Degenerate orbitals and ferromagnetism on a graph of six sites and ten bonds

N electrons have the one-particle Hamiltonian T for each spin, and a repulsion U > 0 on every site. Find the lowest eigenvalue E₀ and all ground states for
  (a) T = (c₁†c₂ + 2c₁†c₃ + c₂†c₃ + 2c₂†c₄ − c₂†c₅ + c₂†c₆ − c₃†c₄ − c₃†c₆ − c₄†c₅ + c₄†c₆ + h.c.) + 2c₂†c₂ + 4c₃†c₃ + c₄†c₄; N = 3
  (b) T = (c₁†c₂ + c₁†c₃ + 2c₂†c₃ + 2c₂†c₄ + c₂†c₅ + c₂†c₆ + c₃†c₄ + c₃†c₆ + c₄†c₅ + c₄†c₆ + h.c.) + 2c₂†c₂ + c₃†c₃ + c₄†c₄; N = 3
  (c) T = (4c₁†c₂ + 2c₁†c₃ + 4c₂†c₃ + 6c₂†c₄ + c₂†c₅ + 2c₂†c₆ + 2c₃†c₄ + c₃†c₆ + 2c₄†c₅ + 2c₄†c₆ + h.c.) + 3c₁†c₁ + 8c₂†c₂ + c₃†c₃ + 7c₄†c₄; N = 3
  (d) T = (4c₁†c₂ + 2c₁†c₃ + 6c₂†c₃ + 4c₂†c₄ + c₂†c₅ + 2c₂†c₆ + 2c₃†c₄ + 2c₃†c₆ + 2c₄†c₅ + c₄†c₆ + h.c.) − c₁†c₁ + 4c₂†c₂ − 4c₅†c₅ − 4c₆†c₆; N = 3

(a) With b = c₁ + c₂ + 2c₃, c₂ + c₄ − c₅, c₂ − c₃ + c₄ + c₆, Σ b†b has T's hoppings and the diagonal (1, 3, 5, 2, 1, 1). So T = Σ b†b − Σ c†c, and as the squares and the repulsion are nonnegative, E₀ ≥ −N = −3. Equality requires that no site is doubly occupied, and that all electrons are in orbitals that every b annihilates. These are spanned by
  φ₁ = (1, −1, 0, 1, 0, 0)
  φ₂ = (−3, 1, 1, 0, 1, 0)
  φ₃ = (−2, 0, 1, 0, 0, 1)
Filling each with spin up reaches the bound. Sites 4, 5 and 6 belong to one orbital each, so in a ground state each orbital has just one electron. Where two orbitals overlap, avoiding double occupancy then makes their spins symmetric (Mielke and Tasaki). Some of the overlaps link φ₁ and φ₂ at site 1; φ₁ and φ₃ at site 1, so the ground states are one multiplet of spin 3/2, at E₀ = −3.

(b) With b = c₁ + c₂ + c₃, c₂ + c₄ + c₅, c₂ + c₃ + c₄ + c₆, Σ b†b has T's hoppings and the diagonal (1, 3, 2, 2, 1, 1). So T = Σ b†b − Σ c†c, and E₀ ≥ −N = −3. The null orbitals are
  φ₁ = (1, −1, 0, 1, 0, 0)
  φ₂ = (0, −1, 1, 0, 1, 0)
  φ₃ = (1, 0, −1, 0, 0, 1)
Sites 4, 5 and 6 belong to one orbital each. Some of the overlaps link φ₁ and φ₂ at site 2; φ₁ and φ₃ at site 1, so the ground states are one multiplet of spin 3/2, at E₀ = −3.

(c) With b = 2c₁ + 2c₂ + c₃, c₂ + 2c₄ + c₅, 2c₂ + c₃ + 2c₄ + c₆, Σ b†b has T's hoppings and the diagonal (4, 9, 2, 8, 1, 1). So T = Σ b†b − Σ c†c, and E₀ ≥ −N = −3. The null orbitals are
  φ₁ = (1, −2, 2, 1, 0, 0)
  φ₂ = (0, −1, 2, 0, 1, 0)
  φ₃ = (1, 0, −2, 0, 0, 2)
Sites 4, 5 and 6 belong to one orbital each. Some of the overlaps link φ₁ and φ₂ at site 2; φ₁ and φ₃ at site 1, so the ground states are one multiplet of spin 3/2, at E₀ = −3.

(d) With b = 2c₁ + 2c₂ + c₃, c₂ + 2c₄ + c₅, 2c₂ + 2c₃ + c₄ + c₆, Σ b†b has T's hoppings and the diagonal (4, 9, 5, 5, 1, 1). So T = Σ b†b − 5Σ c†c, and E₀ ≥ −5N = −15. The null orbitals are
  φ₁ = (5, −8, 6, 4, 0, 0)
  φ₂ = (1, −2, 2, 0, 2, 0)
  φ₃ = (1, 0, −2, 0, 0, 4)
Sites 4, 5 and 6 belong to one orbital each. Some of the overlaps link φ₁ and φ₂ at site 1; φ₁ and φ₃ at site 1, so the ground states are one multiplet of spin 3/2, at E₀ = −15.